A Schur complement for Rydberg atoms with blockade on a pentagonal bipyramid

The bonds ⟨ij⟩ are 1–2, 1–5, 1–6, 1–7, 2–3, 2–6, 2–7, 3–4, 3–6, 3–7, 4–5, 4–6, 4–7, 5–6, 5–7. Each atom is 0 or 1 (excited, at energy δ), and bonded atoms are never both excited. Each allowed flip has amplitude −g. Enclose the lowest eigenvalue E₀ for
  (a) g = 2 on sites 6, 7 and 1 elsewhere; δ = −6 on sites 6, 7 and 2 elsewhere
  (b) g = 1; δ = 1
  (c) g = 1; δ = −4
  (d) g = 2; δ = 1

Bounds, including intermediate ones, are rounded outwards (lower ones down, upper ones up). Percentages come from the rounded numbers as printed.

(a) No off-diagonal element is positive, so by Perron–Frobenius some ground state is nonnegative and has every symmetry. Up to the site permutations (1 2 3 4 5), (6 7) and (1 2)(3 5), the amplitudes (with their weights) are ψ₁ on 0000000 (1), ψ₂ on 1000000 (5), ψ₃ on 0000010 (2), ψ₄ on 1010000 (5), ψ₅ on 0000011 (1). The weight w counts the configurations that share an amplitude. H is symmetric for the squared norm Σ wψ², and ⟨H⟩ = Σ wψ(Hψ)/Σ wψ². On the amplitudes, H acts as
  (Hψ)₁ = −5ψ₂ − 4ψ₃
  (Hψ)₂ = −ψ₁ + 2ψ₂ − 2ψ₄
  (Hψ)₃ = −2ψ₁ − 6ψ₃ − 2ψ₅
  (Hψ)₄ = −2ψ₂ + 4ψ₄
  (Hψ)₅ = −4ψ₃ − 12ψ₅

Single out ψ₅, which has the lowest diagonal entry. Call its index a, and write Hₐₖ for the coefficient of ψₖ in (Hψ)ₐ. The block Q of the other amplitudes has no positive off-diagonal element. So for any positive vector u, it exceeds the diagonal matrix of the ratios dₖ = (Qu)ₖ/uₖ by a sum of squares. Eliminating those amplitudes then proves H ≥ E, if E is below every dₖ and Σₖ HₐₖHₖₐ/(dₖ − E) ≤ Hₐₐ − E. With u = (1, …, 1) the ratios are −9, −1, −8, 2, and E = −13.47 passes:
  8/(−8 + 13.47) ≤ 1.4626 ≤ −12 + 13.47 = 1.47.

With u = (1, 1, 2, 1) the ratios are −13, −1, −7, 2, and E = −13.28 passes:
  8/(−7 + 13.28) ≤ 1.2739 ≤ −12 + 13.28 = 1.28.

For an upper bound, ψ = (1, 0, 3, 0, 10) has Hψ = (−12, −1, −40, 0, −132) and ⟨H⟩ = (−12 − 240 − 1320)/(1 + 18 + 100) = −1572/119 ≤ −13.2100. Second-order perturbation theory, Hₐₐ − Σₖ HₐₖHₖₐ/(Hₖₖ − Hₐₐ), gives −12 − 4/3 ≈ −13.333, provably too low.

Hence −13.28 ≤ E₀ ≤ −13.2100, a gap of 5.8% of the trial energy's depth below the best unsymmetrized configuration (at −12). Numerically (uncertified) E₀ ≈ −13.2135, so the lower bound has 95% of the slack.

(b) Now
  (Hψ)₁ = −5ψ₂ − 2ψ₃
  (Hψ)₂ = −ψ₁ + ψ₂ − 2ψ₄
  (Hψ)₃ = −ψ₁ + ψ₃ − ψ₅
  (Hψ)₄ = −2ψ₂ + 2ψ₄
  (Hψ)₅ = −2ψ₃ + 2ψ₅

Single out ψ₁. With u = (1, …, 1) the ratios are −1, 0, 0, 0, and E = −3.14 passes:
  5/(−1 + 3.14) + 2/(0 + 3.14) ≤ 2.9734 ≤ 3.14.

With u = (2, 2, 1, 1) the ratios are 0, 1/2, −2, −2, and E = −2.59 passes:
  5/(0 + 2.59) + 2/(1/2 + 2.59) ≤ 2.5778 ≤ 2.59.

For an upper bound, ψ = (18, 7, 6, 3, 3) has Hψ = (−47, −17, −15, −8, −6) and ⟨H⟩ = (−846 − 595 − 180 − 120 − 18)/(324 + 245 + 72 + 45 + 9) = −1759/695 ≤ −2.5309. Second-order perturbation theory gives −5 − 2 = −7, provably too low.

Hence −2.59 ≤ E₀ ≤ −2.5309, a gap of 2.3% of the trial energy's depth below the best unsymmetrized configuration (at 0). Numerically E₀ ≈ −2.5331, so the lower bound has 96% of the slack.

(c) Now
  (Hψ)₁ = −5ψ₂ − 2ψ₃
  (Hψ)₂ = −ψ₁ − 4ψ₂ − 2ψ₄
  (Hψ)₃ = −ψ₁ − 4ψ₃ − ψ₅
  (Hψ)₄ = −2ψ₂ − 8ψ₄
  (Hψ)₅ = −2ψ₃ − 8ψ₅

Single out ψ₄. With u = (9, 14, 4, 9) the ratios are −26/3, −65/14, −17/2, −80/9, and E = −8.94 passes:
  4/(−65/14 + 8.94) ≤ 0.9309 ≤ −8 + 8.94 = 0.94.

For an upper bound, ψ = (3, 5, 1, 11, 2) has Hψ = (−27, −45, −9, −98, −18) and ⟨H⟩ = (−81 − 1125 − 18 − 5390 − 36)/(9 + 125 + 2 + 605 + 4) = −1330/149 ≤ −8.9261. Second-order perturbation theory gives −8 − 1 = −9, provably too low.

Hence −8.94 ≤ E₀ ≤ −8.9261, a gap of 1.5% of the trial energy's depth below the best unsymmetrized configuration (at −8). Numerically E₀ ≈ −8.9265, so the lower bound has 97% of the slack.

(d) Now
  (Hψ)₁ = −10ψ₂ − 4ψ₃
  (Hψ)₂ = −2ψ₁ + ψ₂ − 4ψ₄
  (Hψ)₃ = −2ψ₁ + ψ₃ − 2ψ₅
  (Hψ)₄ = −4ψ₂ + 2ψ₄
  (Hψ)₅ = −4ψ₃ + 2ψ₅

Single out ψ₁. With u = (1, …, 1) the ratios are −3, −1, −2, −2, and E = −6.82 passes:
  20/(−3 + 6.82) + 8/(−1 + 6.82) ≤ 6.6102 ≤ 6.82.

With u = (17, 14, 9, 8) the ratios are −19/17, −1/7, −50/9, −5, and E = −5.75 passes:
  20/(−19/17 + 5.75) + 8/(−1/7 + 5.75) ≤ 5.7443 ≤ 5.75.

For an upper bound, ψ = (14, 6, 5, 3, 2) has Hψ = (−80, −34, −27, −18, −16) and ⟨H⟩ = (−1120 − 1020 − 270 − 270 − 32)/(196 + 180 + 50 + 45 + 4) = −2712/475 ≤ −5.7094. Second-order perturbation theory gives −20 − 8 = −28, provably too low.

Hence −5.75 ≤ E₀ ≤ −5.7094, a gap of 0.71% of the trial energy's depth below the best unsymmetrized configuration (at 0). Numerically E₀ ≈ −5.7163, so the lower bound has 83% of the slack.